The Hartree–Fock weight in triplet tetramethyleneethane, from energy moments

Tetramethyleneethane, C₆H₈, is the planar all-trans zigzag CH₂–C(CH₂)–C(CH₂)–CH₂, numbered 1 to 4 in that order, with C5 on C2 and C6 on C3. Its chain bonds lie in the yz plane at ±30° to +y, with the even atoms towards +z, and all its angles are 120°. Its bonds, and their symmetric copies, are C1–C2 = 1.40, C2–C3 = 1.53, C2–C5 = 1.40 and C–H = 1.09 Å. Ĥ is the Coulomb Hamiltonian of 6 π electrons (38 more are frozen) in 6 orbitals: π₁² π₂² π₃¹ π₄¹ of Hartree–Fock (ROHF) in cc-pVDZ, and the 2 virtual π combinations closest to the STO-3G space. Its rounded integrals define a finite-basis problem, not the continuum one. Energies are in mEh, with totals counted from E(ROHF) = −231.740 Eh. The spin-averaged Fock levels are π₁ −466 (30% each on C2 and C3), π₂ −359 (19% each on C2 and C3), π₃ −117, π₄ −91, π₅ 266 (20% each on C2 and C3) and π₆ 419 (31% each on C2 and C3). Percentages are uncertified weights of orbitals on atoms and, below, of vectors in excitations i → a of the ROHF determinant (only the largest are listed).

ψ is the lowest of 99 ³Bu states (in C₂h), with energy E₀. Bound w = |⟨Φ|ψ⟩|², for the ROHF determinant Φ, from its Lanczos coefficients a_k (diagonal) and b_k, which encode its energy moments, and a sharp floor under the second level. Bounds are rounded outwards. Widths are taken from the printed bounds; other table entries, intermediate steps and diagnostics use unrounded values.

As exceptions, (V/D)², the share of the variance and the share of the slack come from the printed numbers.

The second ³Bu level (55% π₂ → π₃), rounded down, is β = 44. A verified Cholesky factorization of Ĥ − β plus a rank-one term proves that only ψ lies below it (this step needs the whole matrix, and is not timed below). So w is Φ's whole weight below 44. These are the heaviest excitations in ψ, each with the norm V and mean energy D of its part of ĤΦ, and the first-order weight (V/D)² (all uncertified):
excitation | coupling V | energy D | (V/D)² | weight in ψ
π₁ → π₅ | 89 | 516 | 0.030 | 0.027
π₂ → π₆ | 85 | 559 | 0.023 | 0.022
π₂ π₄ → π₃ π₅ | 50 | 399 | 0.016 | 0.018
π₂ π₃ → π₄ π₅ | 59 | 470 | 0.016 | 0.016
π₁ π₂ → π₅ π₆ | 94 | 1186 | 0.0063 | 0.016

Their V² make up 70% of the variance, b₁² = 207.25². With a₁ = 0, Cantelli's inequality gives w ≥ 44²/(44² + 207.25²) ≈ 0.043. Next, a₂ = 603.21, so the Ritz values are 301.605 ∓ √(301.605² + 207.25²) = −64.34 and 667.55. As E₀ is below the first, averaging (Ĥ − 667.55)² in Φ gives w ≤ (207.25² + 667.55²)/731.89² ≈ 0.913 (Gauss). For the other side, the pivots of the Lanczos matrix minus β start from d₁ = −44, with d₂ = 603.21 − 44 + 207.25²/44 = 1535.4. Closing the chain with a* = β + b₂²/d₂ = 44 + 315.70²/1535.4 = 108.9 makes β an eigenvalue, with the levels −132.8, 44 and 800.9 (Gauss–Radau) and the lowest eigenvector (1, −0.6405, 0.8368). No spectrum with these moments has less weight below β (Chebyshev–Markov–Stieltjes), so w ≥ 1/(1 + 0.6405² + 0.8368²) ≈ 0.473.

Repeating this for 8 steps (0.4 ms to find a_k and b_k), the lowest levels also enclose E₀ (Lehmann, Ritz). The last column uses the uncertified w = 0.8735:
k | a_k | b_k | d_k | a* | E₀ ≥ | E₀ ≤ | w ≥ | w ≤ | width/(1 − w)
1 | 0 | 207 | −44 | −932 | −976.3 | 0 | 0.043 | 1 | 7.6
2 | 603 | 316 | 1535 | 109 | −132.8 | −64.3 | 0.473 | 0.913 | 3.5
3 | 1011 | 341 | 902 | 173 | −81.5 | −73.4 | 0.792 | 0.881 | 0.70
4 | 1278 | 418 | 1105 | 202 | −75.27 | −74.34 | 0.863 | 0.876 | 0.10
5 | 967 | 558 | 765 | 451 | −74.75 | −74.48 | 0.8703 | 0.8744 | 0.032
6 | 1072 | 450 | 621 | 371 | −74.622 | −74.541 | 0.8723 | 0.8739 | 0.013
7 | 941 | 373 | 571 | 288 | −74.583 | −74.561 | 0.87311 | 0.87355 | 0.0035
8 | 942 | 319 | 654 | 199 | −74.5699 | −74.5663 | 0.873389 | 0.873476 | 0.00069

At k = 3, 92% of the slack is in the lower bound, whose spectrum puts 0.10 at 44. The true second level has no weight, and the heaviest excited levels have 0.0077 at 378 (19% π₁ → π₅), 0.036 at 435 (27% π₂ π₄ → π₃ π₅) and 0.043 at 468 (22% π₁ → π₅), uncertified. Lowering β to −15 or −51 would leave w ≥ 0.636 or 0.246. Knowing E₀ = −74.57 would give Eckart's w ≥ 44/118.57 ≈ 0.371, and Gordon's w ≤ 1/(1 + (74.57/207.25)²) ≈ 0.886, and then [0.810, 0.875] at k = 2, [0.8669, 0.8740] at k = 3 and [0.8723, 0.8737] at k = 4.

Varying C2–C5, with new orbitals each time:
C2–C5 | b₁ | a₂ | b₂ | β | w ≥ (Cantelli) | w at k = 2 | w later | heaviest excitation
1.20 Å | 190 | 864 | 325 | 135 | 0.335 | [0.811, 0.958] | [0.9265, 0.9291] at k = 6 | 1.3% π₁ π₂ → π₅ π₆
1.40 Å | 207 | 603 | 316 | 44 | 0.043 | [0.473, 0.913] | [0.8703, 0.8744] at k = 5 | 2.7% π₁ → π₅
1.70 Å | 192 | 674 | 277 | 78 | 0.141 | [0.679, 0.935] | [0.9020, 0.9050] at k = 6 | 2.9% π₁ π₂ → π₅ π₆

So w is lower at 1.40 Å than at any other value shown.